Exactly solvable pieces for the spin-1/2 Heisenberg model on a modulated star lattice, J = (1/2, 1, −1)

Spins 1/2 sit on an infinite star lattice with a periodic pattern of couplings. Its 2D cell has six sites (A1 to A3, B1 to B3), and B2(0,1) is B2 shifted by (0,1) cells. Each cell's nine bonds form three symmetry classes:
class 1, J₁ = 1/2: A1–A2, A1–A3, A2–A3 (making triangles)
class 2, J₂ = 1: B1–B2, B1–B3, B2–B3 (making triangles)
class 3, J₃ = −1: A1–B1, A2–B2(0,1), A3–B3(1,0) (making dimers)
H = Σ J Sᵢ·Sⱼ counts each bond once, with ħ = 1. Bound the ground-state energy per site, e.

Decimal bounds are rounded outwards (lower ones down, upper ones up). Gaps and percentages come from the printed numbers.

Let cₖ be the mean of ⟨S·S⟩ over class k. The classes have 1/2, 1/2 and 1/2 bonds per site, so e = (1/4)c₁ + (1/2)c₂ − (1/2)c₃. An operator inequality on a small piece, averaged over its symmetry copies, constrains c₁, c₂ and c₃ in any state. Minimizing e under such constraints gives a lower bound. A piece's sites are numbered as listed, and a sum of spins shares its letter with its quantum number.

Single bonds allow −3/4 ≤ c₁, c₂, c₃ ≤ 1/4, so e ≥ −11/16, with the optimum c = (−3/4, −3/4, 1/4).

Stars.
(a) On the two-arm star {A1, A2, A3}, K = S₂+S₃ and T = S₁+K give S₁·K = (1/2)T(T+1) − (1/2)K(K+1) − 3/8, with minimum −1 at (K, T) = (1, 1/2) (next 0 at (0, 1/2), then 1/2 at (1, 3/2)). Its two bonds of class 1 give 2c₁ ≥ −1, which the last optimum's −3/2 violates.
(b) The two-arm star {B1, B2, B3} has the levels of (a). Its two bonds of class 2 give 2c₂ ≥ −1, which the last optimum's −3/2 violates.
By c₃ ≤ 1/4, (a) and (b), e = (1/2)(−c₃) + (1/8)(2c₁) + (1/4)(2c₂) ≥ −1/8 − 1/8 − 1/4 = −1/2, now at c = (−1/2, −1/2, 1/4).

Simplices.
(c) On the triangle {A1, A2, A3}, T = S₁+S₂+S₃ gives S₁·S₂ + S₁·S₃ + S₂·S₃ = (1/2)T(T+1) − 9/8, with minimum −3/4 at T = 1/2 (next 3/4 at 3/2). Its three bonds of class 1 give 3c₁ ≥ −3/4, which the last optimum's −3/2 violates.
(d) The triangle {B1, B2, B3} has the levels of (c). Its three bonds of class 2 give 3c₂ ≥ −3/4, which the last optimum's −3/2 violates.
By c₃ ≤ 1/4, (c) and (d), e = (1/2)(−c₃) + (1/12)(3c₁) + (1/6)(3c₂) ≥ −1/8 − 1/16 − 1/8 = −5/16, now at c = (−1/4, −1/4, 1/4).

Pieces with weighted inner bonds gain nothing, as c = (−1/4, −1/4, 1/4) still satisfies all 6 inequalities kept for these pieces, which aren't listed here.

Trial states give upper bounds.
Point the spins in a plane, with A1 at 0°, A2 at 120°, A3 at 240°, B1 at 0°, B2 at 120°, B3 at 240° in every cell. Then c₁ = (1/4)cos 120°, c₂ = (1/4)cos 120° and c₃ = (1/4)cos 0°, so e ≤ −7/32 = −0.21875.
Put A3 and B3 down and A1, A2, B1 and B2 up in every cell. Then 2 of 3, 2 of 3 and 0 of 3 bonds are antiparallel, so c = (−1/12, −1/12, 1/4) and e ≤ −3/16 = −0.1875.
On each antiparallel bond, with i up and j down, now apply exp(−2iθ SˣᵢSʸⱼ), and write s = sin θ, u = cos θ. These gates commute, and a partner of spin S shortens a site's mean spin by u^(2S). Summing 2S over a site's partners gives m = 1 (A1, A2, B1, B2) and 2 (A3, B3). With g = uᵐ⁻¹, a gated bond's ⟨S·S⟩ is multiplied by gᵢgⱼ + s(gᵢ + gⱼ), and any other's by u^(2S) for each partner that its ends don't share:
  c₁ = 1/12 − (1/6)u − (1/6)s − (1/6)su
  c₂ = 1/12 − (1/6)u − (1/6)s − (1/6)su
  c₃ = (1/6)u² + (1/12)u⁴
At s = 0.47, c ≈ (−0.2113, −0.2113, 0.1804) and e ≤ −0.2486.
Or isolate the bond {A1, B1}, the bond {A2, A3} and the bond {B2, B3}, repeated in every cell. Rotation-averaged ground states make all other bonds vanish. So e ≤ (−1/4 − 3/8 − 3/4)/6 = −11/48 < −0.2291.

Each row keeps the pieces above it, except in the last column. Gaps run from the exact fractions above to the −0.2486 of the gated state, relative to its magnitude.
pieces added | inequalities kept for these pieces (the strongest for each left side) | e ≥ | gap | e ≥ from these and single bonds
single bonds | 6 | −0.6875 | 177% | −0.6875
stars | 6 | −0.5000 | 101% | −0.5000
simplices | 2 | −0.3125 | 26% | −0.3125
pieces with weighted inner bonds | 6 | −0.3125 | 26% | −0.5375
The last column also rests on:
  5c₁ + 2c₃ ≥ −9/4, from weights 2 (1–2, 1–3, 1–4) and 1 (3–4) on the tailed triangle {A1, B1, A2, A3}
  5c₂ + 2c₃ ≥ −9/4, from weights 2 (1–2, 1–3, 1–4) and 1 (3–4) on the tailed triangle {B1, A1, B2, B3}
  for pieces with weighted inner bonds, e = (4/5)(−c₃) + (1/20)(5c₁ + 2c₃) + (1/10)(5c₂ + 2c₃) ≥ −1/5 − 9/80 − 9/40 = −43/80
Of the inequalities kept in all rows together, eight aren't printed above, as no bound in the table needs them.

So −0.3125 ≤ e ≤ −0.2486. The gated state leaves slack 0.0696 in c₃ ≤ 1/4, 0.1161 in (c) and 0.1161 in (d). Multiplied by 1/2, 1/12 and 1/6, that is 54%, 15% and 30% of the gap of 0.0639 (99% in all, owing to rounding). With e ≤ −0.2486, single bonds and the lettered inequalities force −0.250 ≤ c₁ ≤ 0.006; −0.250 ≤ c₂ ≤ −0.122; c₃ ≥ 0.122.